Exactly solvable pieces for the spin-1 Heisenberg model on the J₁–J₂–J₃ triangular lattice, J = (1, 1/4, 1)

Spins 1 sit on the infinite J₁–J₂–J₃ triangular lattice. Its 2D cell has one site (A), and A(1,0) is A shifted by (1,0) cells. Each cell's nine bonds form three symmetry classes:
class 1, J₁ = 1: A–A(1,0), A–A(0,1), A–A(1,−1) (first neighbours, making a connected net)
class 2, J₂ = 1/4: A–A(1,1), A–A(2,−1), A–A(1,−2) (second neighbours, making separate nets)
class 3, J₃ = 1: A–A(2,0), A–A(0,2), A–A(2,−2) (third neighbours, making separate nets)
H = Σ J Sᵢ·Sⱼ counts each bond once, with ħ = 1. Bound the ground-state energy per site, e.

Decimal bounds are rounded outwards (lower ones down, upper ones up). Gaps and percentages come from the printed numbers.

Let cₖ be the mean of ⟨S·S⟩ over class k. The classes have 3, 3 and 3 bonds per site, so e = 3c₁ + (3/4)c₂ + 3c₃. An operator inequality on a small piece, averaged over its symmetry copies, constrains c₁, c₂ and c₃ in any state. Minimizing e under such constraints gives a lower bound. A piece's sites are numbered as listed, and a sum of spins shares its letter with its quantum number.

Single bonds allow −2 ≤ c₁, c₂, c₃ ≤ 1, so e ≥ −27/2, with the optimum c = (−2, −2, −2).

Stars.
(a) On the twelve-arm star {A, A(1,0), A(−1,0), A(0,1), A(0,−1), A(2,0), A(−2,0), A(1,−1), A(−1,1), A(0,2), A(0,−2), A(2,−2), A(−2,2)}, K = S₂+…+S₁₃ and T = S₁+K give S₁·K = (1/2)T(T+1) − (1/2)K(K+1) − 1, with minimum −13 at (K, T) = (12, 11) (next −12 at (11, 10), then −11 at (10, 9)). Its six class-1 and six class-3 bonds give 6c₁ + 6c₃ ≥ −13, which the last optimum's −24 violates.
(b) On the 18-arm star {A, A(1,0), A(−1,0), A(0,1), A(0,−1), A(2,0), A(−2,0), A(1,1), A(1,−1), A(−1,1), A(−1,−1), A(0,2), A(0,−2), A(2,−1), A(−2,1), A(1,−2), A(−1,2), A(2,−2), A(−2,2)}, K = S₂+…+S₁₉ and T = S₁+K give S₁·K = (1/2)T(T+1) − (1/2)K(K+1) − 1, with minimum −19 at (K, T) = (18, 17) (next −18 at (17, 16), then −17 at (16, 15)). Its six class-1, six class-2 and six class-3 bonds give 6c₁ + 6c₂ + 6c₃ ≥ −19, which the last optimum's −36 violates.
By (a) and (b), e = (3/8)(6c₁ + 6c₃) + (1/8)(6c₁ + 6c₂ + 6c₃) ≥ −39/8 − 19/8 = −29/4, now at c = (−1, −1, −7/6).

Simplices.
(c) On the triangle {A, A(2,0), A(0,2)}, T = S₁+S₂+S₃ gives S₁·S₂ + S₁·S₃ + S₂·S₃ = (1/2)T(T+1) − 3, with minimum −3 at T = 0 (next −2 at 1, then 0 at 2). Its three bonds of class 3 give 3c₃ ≥ −3, which the last optimum's −7/2 violates.
(d) On the 6-site simplex {A, A(1,0), A(−1,0), A(0,−1), A(1,−1), A(1,−2)}, T = S₁+…+S₆ gives (the sum of all pairs' products among S₁, S₂, S₃, S₄, S₅, S₆) = (1/2)T(T+1) − 6, with minimum −6 at T = 0 (next −5 at 1, then −3 at 2). Its nine class-1, three class-2 and three class-3 bonds give 9c₁ + 3c₂ + 3c₃ ≥ −6, which the last optimum's −31/2 violates.
By c₂ ≤ 1, (c) and (d), e = (1/4)(−c₂) + (2/3)(3c₃) + (1/3)(9c₁ + 3c₂ + 3c₃) ≥ −1/4 − 2 − 2 = −17/4, now at c = (−2/3, 1, −1).

Complete multipartite pieces gain nothing, as c = (−2/3, 1, −1) still satisfies all 82 inequalities kept for these pieces, which aren't listed here.

Pieces with weighted inner bonds.
(e) On the three-triangle windmill {A, A(2,0), A(0,2), A(−2,0), A(−2,2), A(0,−2), A(2,−2)}, K = S₂+S₃, L = S₄+S₅, M = S₆+S₇, N = K+L+M and T = S₁+N give 2S₁·N + S₆·S₇ + S₄·S₅ + S₂·S₃ = T(T+1) − N(N+1) + (1/2)M(M+1) + (1/2)L(L+1) + (1/2)K(K+1) − 8, with minimum −11 at (K, L, M, N, T) = (1, 1, 1, 3, 2), (1, 1, 2, 4, 3), (1, 2, 2, 5, 4) and (2, 2, 2, 6, 5) (next −10), up to swapping like groups of sites. Its nine bonds of class 3, counted with their weights, give 15c₃ ≥ −11, which the last optimum's −15 violates.
(f) On the 7-site simplex {A, A(1,0), A(−1,0), A(0,1), A(0,−1), A(1,−1), A(−1,1)}, K = S₂+…+S₇ and T = S₁+K give 3S₁·K + (the sum of all pairs' products among S₂, S₃, S₄, S₅, S₆, S₇) = (3/2)T(T+1) − K(K+1) − 9, with minimum −12 at (K, T) = (2, 1) and (3, 2) (next −11 at (1, 0) and (4, 3), then −9 at (5, 4)). Its twelve class-1, six class-2 and three class-3 bonds, counted with their weights, give 24c₁ + 6c₂ + 3c₃ ≥ −12, which the last optimum's −13 violates.
By (e) and (f), e = (7/40)(15c₃) + (1/8)(24c₁ + 6c₂ + 3c₃) ≥ −77/40 − 3/2 = −137/40, now at c = (−307/570, 99/190, −11/15).

Trial states give upper bounds.
Point the spins in a plane, and turn them by 120° and 240° per cell along the two axes. Then c₁ = cos 120°, c₂ = cos 0° and c₃ = cos 120°, so e ≤ −9/4 = −2.25.
Or isolate the 7-site simplex {A(1,0), A, A(1,1), A(2,−1), A(0,1), A(2,0), A(1,−1)}, repeated by (2,−3) and (1,2). Rotation-averaged ground states make all other bonds vanish. On {A(1,0), A, A(1,1), A(2,−1), A(0,1), A(2,0), A(1,−1)}, K = S₂+S₃+S₄, L = S₅+S₆+S₇ and T = S₁+K+L give S₁·K + S₁·L + K·L + (1/4)(S₅·S₆ + S₅·S₇ + S₆·S₇) + (1/4)(S₂·S₃ + S₂·S₄ + S₃·S₄) = (1/2)T(T+1) − (3/8)L(L+1) − (3/8)K(K+1) − 5/2, with minimum −23/2 at (K, L, T) = (3, 3, 0). So e ≤ (−23/2)/7 = −23/14 < −1.6428.

Each row keeps the pieces above it, except in the last column. Gaps run from the exact fractions above to the −9/4 of the coplanar state, relative to its magnitude.
pieces added | inequalities kept for these pieces (the strongest for each left side) | e ≥ | gap | e ≥ from these and single bonds
single bonds | 6 | −13.5000 | 500% | −13.5000
stars | 7 | −7.2500 | 222% | −7.2500
simplices | 19 | −4.2500 | 89% | −4.2500
complete multipartite pieces | 82 | −4.2500 | 89% | −5.4167
pieces with weighted inner bonds | 9104 | −3.4250 | 52% | −3.4250
The last column also rests on:
  4c₁ + 3c₂ + 6c₃ ≥ −8, from equal weights on the complete multipartite graph of 1 + 1 + 2 + 2 sites {A, A(1,−2), A(1,0), A(0,−2), A(−1,0), A(2,−2)}
  13c₁ + 7c₂ + 6c₃ ≥ −10, from equal weights on the complete multipartite graph of 1 + 1 + 1 + 1 + 2 + 2 sites {A, A(1,0), A(0,1), A(−1,1), A(−1,0), A(1,1), A(1,−1), A(−1,2)}
  for complete multipartite pieces, e = (43/36)(−c₂) + (7/18)(4c₁ + 3c₂ + 6c₃) + (1/9)(13c₁ + 7c₂ + 6c₃) ≥ −43/36 − 28/9 − 10/9 = −65/12
Of the inequalities kept in all rows together, 9204 aren't printed above, as no bound in the table needs them.

So −3.4250 ≤ e ≤ −2.2500. The coplanar state, with c = (−1/2, 1, −1/2), leaves slack 7/2 in (e) and 9/2 in (f). Multiplied by 7/40 and 1/8, that is 52% and 48% of the gap of 47/40. With e ≤ −9/4, single bonds and the lettered inequalities force −0.715 ≤ c₁ ≤ 0.484; −0.734 ≤ c₃ ≤ −0.285.

Varying J₂ alone also uses:
  6c₂ + 3c₃ ≥ −6, from weights 1 (2–3, 2–4, 2–5, 2–6, 2–7, 3–4, 3–5, 3–6, 3–7, 4–5, 4–6, 4–7, 5–6, 5–7, 6–7) and −1 (1–2, 1–3, 1–4, 1–5, 1–6, 1–7) on the 7-site simplex {A, A(1,0), A(−1,0), A(0,1), A(0,−1), A(1,−1), A(−1,1)}
  18c₁ + 12c₂ + 6c₃ ≥ −12, from weights 2 (2–3, 2–4, 2–5, 2–6, 2–7, 3–4, 3–5, 3–6, 3–7, 4–5, 4–6, 4–7, 5–6, 5–7, 6–7) and 1 (1–2, 1–3, 1–4, 1–5, 1–6, 1–7) on the 7-site simplex {A, A(1,0), A(−1,0), A(0,1), A(0,−1), A(1,−1), A(−1,1)}
  35c₁ + 16c₂ + 11c₃ ≥ −20, from weights 3 (4–5, 4–6, 4–7, 4–8, 5–6, 5–7, 5–8, 6–7, 6–8, 7–8) and 2 (1–4, 1–5, 1–6, 1–7, 1–8, 2–3, 2–4, 2–5, 2–6, 2–7, 2–8, 3–4, 3–5, 3–6, 3–7, 3–8) on the 8-site piece {A(−1,3), A, A(1,0), A(0,1), A(1,1), A(−1,1), A(0,2), A(−1,2)}
  98c₁ + 34c₂ + 34c₃ ≥ −60, from weights 10 (5–6, 5–7, 5–8, 6–7, 6–8, 7–8), 6 (1–5, 1–6, 1–7, 1–8, 2–5, 2–6, 2–7, 2–8, 3–5, 3–6, 3–7, 3–8, 4–5, 4–6, 4–7, 4–8) and 5 (1–2, 3–4) on the 8-site piece {A(2,0), A(0,2), A(1,−1), A(−1,1), A, A(1,0), A(0,1), A(1,1)}
The bound is then a broken line:
J₂ | optimal c | e ≥
0 to 1/4 | (−79/120, 1, −11/15) | −167/40 + 3J₂
1/4 to 17/49 | (−307/570, 99/190, −11/15) | −145/38 + (297/190)J₂
17/49 to 16/35 | (−233/567, 62/405, −11/15) | −3244/945 + (62/135)J₂
16/35 to 2/3 | (−9/55, −64/165, −11/15) | −148/55 − (64/55)J₂
2/3 to 2 | (0, −19/30, −11/15) | −11/5 − (19/10)J₂